A Delsarte–Yudin test of 5 mutually unbiased bases in dimension 9 as a ground state of exp(−r²) on ℂP⁸

N = 45 pure states of a system with 9 levels act as classical particles. Unit vectors x and y have the distance r = √(1 − |⟨x,y⟩|²). The energy E sums exp(−r²) over all 990 pairs, and E₀ is its minimum. The candidate is 5 of the 10 mutually unbiased bases that are known to exist here.

Bounds are rounded outwards (lower ones down, upper ones up). Unlike other decimals, differences from a bound (also as percentages) use its printed value.

A vector is orthogonal to the 8 others of its basis, and has squared overlap 1/9 with the 36 in other bases.

With t = |⟨x,y⟩|², a pair has f(t) = exp(t − 1). The zonal polynomials of ℂP⁸ are P₁ = (9t − 1)/8, P₂ = (55t² − 20t + 1)/36, P₃ = (286t³ − 198t² + 33t − 1)/120, … Decimals are calculated from unrounded values, and then rounded.
t | partners n | f | P₁ | P₂ | P₃
0 | 8 | 0.3678794 | −1/8 | 1/36 | −1/120
1/9 | 36 | 0.4111123 | 0 | −11/729 | 56/10935
So E/N = ½ Σ n f = 8.871539. The candidate's structure factors S_k = 1 + Σ n P_k are S₁ = 0, S₂ = 55/81, S₃ = 1358/1215, so it's a 1-design. Any configuration's S_k are sums of squares, and for h = Σ c_k P_k,
2E/N = 45c₀ − h(1) + Σ n (f − h) + Σ_(k≥1) c_k S_k.
A bound needs h ≤ f and c₁, c₂, … ≥ 0.

Interpolating f at its own 0, 1/9, 1/9 gives Newton coefficients 0.3678794, 0.3890956, 0.1981498, and h = 0.4130693 + 0.3903409 P₁ + 0.1296981 P₂. It proves E₀/N ≥ 8.82750, and misses the candidate by (c₂S₂)/2 ≈ 0.0440.

With S₁ = 0 the 44 partners have the mean t = 1/11, so Jensen's inequality suggests a tangent there. At t = 1/11, f = 0.4028903 and f′ = 0.4028903, so the tangent is h = 0.4110295 + 0.3581247 P₁. The slack f − h = (t − 1/11)² f⁽²⁾(ξ)/2 is nonnegative, like every derivative of f. Hence E₀/N ≥ (45c₀ − h(1))/2 ≈ (45 × 0.4110295 − 0.769154)/2, and
8.86358 ≤ E₀/N ≤ 8.87154.

These bounds differ by 0.00796, which is 3.6% of the 0.220 saved over random positions. Of the slack, 81.3% comes from t = 0 and 18.7% from t = 1/9. The candidate is not a ground state: numerical descent reaches a verified E/N ≤ 8.86446, which is below the candidate's E/N by 0.00708, or 89% of the gap. So 8.86358 ≤ E₀/N ≤ 8.86446.